Anticommutation bounds for the Kitaev model in a field on a 16-site fragment of the honeycomb lattice

With Pauli matrices X, Y, Z on 16 sites, H is the sum of
XᵢXⱼ on i–j = 3–6, 4–5, 8–11, 9–10, 12–14, 13–15
3YᵢYⱼ on i–j = 2–3, 5–9, 7–8, 10–13, 11–12, 15–16
ZᵢZⱼ on i–j = 1–3, 2–5, 4–8, 6–10, 9–12, 14–15
−2Zᵢ on every site
Bound its lowest eigenvalue E₀.

Bounds, including those on the stars' eigenvalues, are rounded outwards (lower ones down, upper ones up). Percentages come from the printed bounds.

The 34 terms alone give E₀ ≥ −12×1 − 6×3 − 16×2 = −62. If strings P anticommute in pairs, (Σ cP)² = Σ c². Split H into such groups, and add up their minima:
  X₃X₆ + 3Y₂Y₃ − 2Z₃ ≥ −√14
  X₄X₅ + 3Y₅Y₉ − 2Z₅ ≥ −√14
  X₈X₁₁ + 3Y₇Y₈ − 2Z₈ ≥ −√14
  X₉X₁₀ + 3Y₁₀Y₁₃ − 2Z₁₀ ≥ −√14
  X₁₂X₁₄ + 3Y₁₁Y₁₂ − 2Z₁₂ ≥ −√14
  X₁₃X₁₅ + 3Y₁₅Y₁₆ − 2Z₁₅ ≥ −√14
  the 16 terms left, one by one, ≥ −26
So E₀ ≥ −6×√14 − 6×1 − 10×2 ≥ −48.450.

Halving some terms between two groups does better:
  0.5X₃X₆ + 1.5Y₂Y₃ − 2Z₃ ≥ −√6.5
  0.5X₃X₆ − 2Z₆ ≥ −√4.25
  0.5X₄X₅ + 1.5Y₅Y₉ − 2Z₅ ≥ −√6.5
  0.5X₄X₅ − 2Z₄ ≥ −√4.25
  0.5X₈X₁₁ + 1.5Y₇Y₈ − 2Z₈ ≥ −√6.5
  0.5X₈X₁₁ + 1.5Y₁₁Y₁₂ − 2Z₁₁ ≥ −√6.5
  0.5X₉X₁₀ + 1.5Y₅Y₉ − 2Z₉ ≥ −√6.5
  0.5X₉X₁₀ + 1.5Y₁₀Y₁₃ − 2Z₁₀ ≥ −√6.5
  0.5X₁₂X₁₄ + 1.5Y₁₁Y₁₂ − 2Z₁₂ ≥ −√6.5
  0.5X₁₂X₁₄ − 2Z₁₄ ≥ −√4.25
  0.5X₁₃X₁₅ + 1.5Y₁₀Y₁₃ − 2Z₁₃ ≥ −√6.5
  0.5X₁₃X₁₅ + 1.5Y₁₅Y₁₆ − 2Z₁₅ ≥ −√6.5
  1.5Y₂Y₃ − 2Z₂ ≥ −2.5
  1.5Y₇Y₈ − 2Z₇ ≥ −2.5
  1.5Y₁₅Y₁₆ − 2Z₁₆ ≥ −2.5
  the 7 terms left, one by one, ≥ −8
So E₀ ≥ −9×√6.5 − 3×√4.25 − 3×2.5 − 6×1 − 2 ≥ −44.631.

Or split H into stars, each with the field on a site and half of each of its bonds. Their lowest eigenvalues are at least −2.5 for {1,7,16}, −2.916 for {2}, −2.959 for {3,5,8,9,10,12,15} and −2.55 for {4,6,11,13,14}, so E₀ ≥ −43.879.

From above, take a stabilizer state with Z₁ = Z₄ = Z₆ = Z₇ = Z₈ = Z₁₀ = Z₁₁ = Z₁₂ = Z₁₃ = Z₁₄ = Z₁₅ = Z₁₆ = +1 and Y₂Y₃ = Y₅Y₉ = −1. Then Z₄Z₈ = Z₄·Z₈ = +1 (frustrated), Z₆Z₁₀ = Z₆·Z₁₀ = +1 (frustrated) and Z₁₄Z₁₅ = Z₁₄·Z₁₅ = +1 (frustrated). The other 17 terms average 0, as each anticommutes with one of these (X₃X₆ with Z₆, X₄X₅ with Z₄, X₈X₁₁ with Z₈, X₉X₁₀ with Z₁₀, X₁₂X₁₄ with Z₁₂, X₁₃X₁₅ with Z₁₃, Y₇Y₈ with Z₇, Y₁₀Y₁₃ with Z₁₀, …). So E₀ ≤ −2×3 − 12×2 + 3×1 = −27.

A Lanczos vector on 65,536 states certifies E₀ ≤ −34.62828. Relative to that upper bound, the groups are 29% off, the stars 27% and the stabilizer state 22%. A moment bound minimizes ⟨H⟩ requiring only ⟨O†O⟩ ≥ 0, for O in the span of 1 and:
  the 48 single Paulis (204 moments after symmetry): E₀ ≥ −37.936, 9.6% off
  the 34 terms, knowing only which anticommute (Lovász): E₀ ≥ −43.512, 26% off
  the terms, with their true products (526 moments): E₀ ≥ −34.943, 0.91% off
  + all strings on a site or bond (2153 moments, 4 s): E₀ ≥ −34.641, 0.037% off
  + products of touching terms (2887 moments, 8 s): E₀ ≥ −34.6321, 0.011% off

Uncertified means of each type of term:
term | Lovász | last relaxation | a ground state
XX | −0.174 | −0.226 | −0.224
YY | −0.508 | −0.695 | −0.695
ZZ | −0.843 | 0.561 | 0.563
Z | 0.883 | 0.754 | 0.755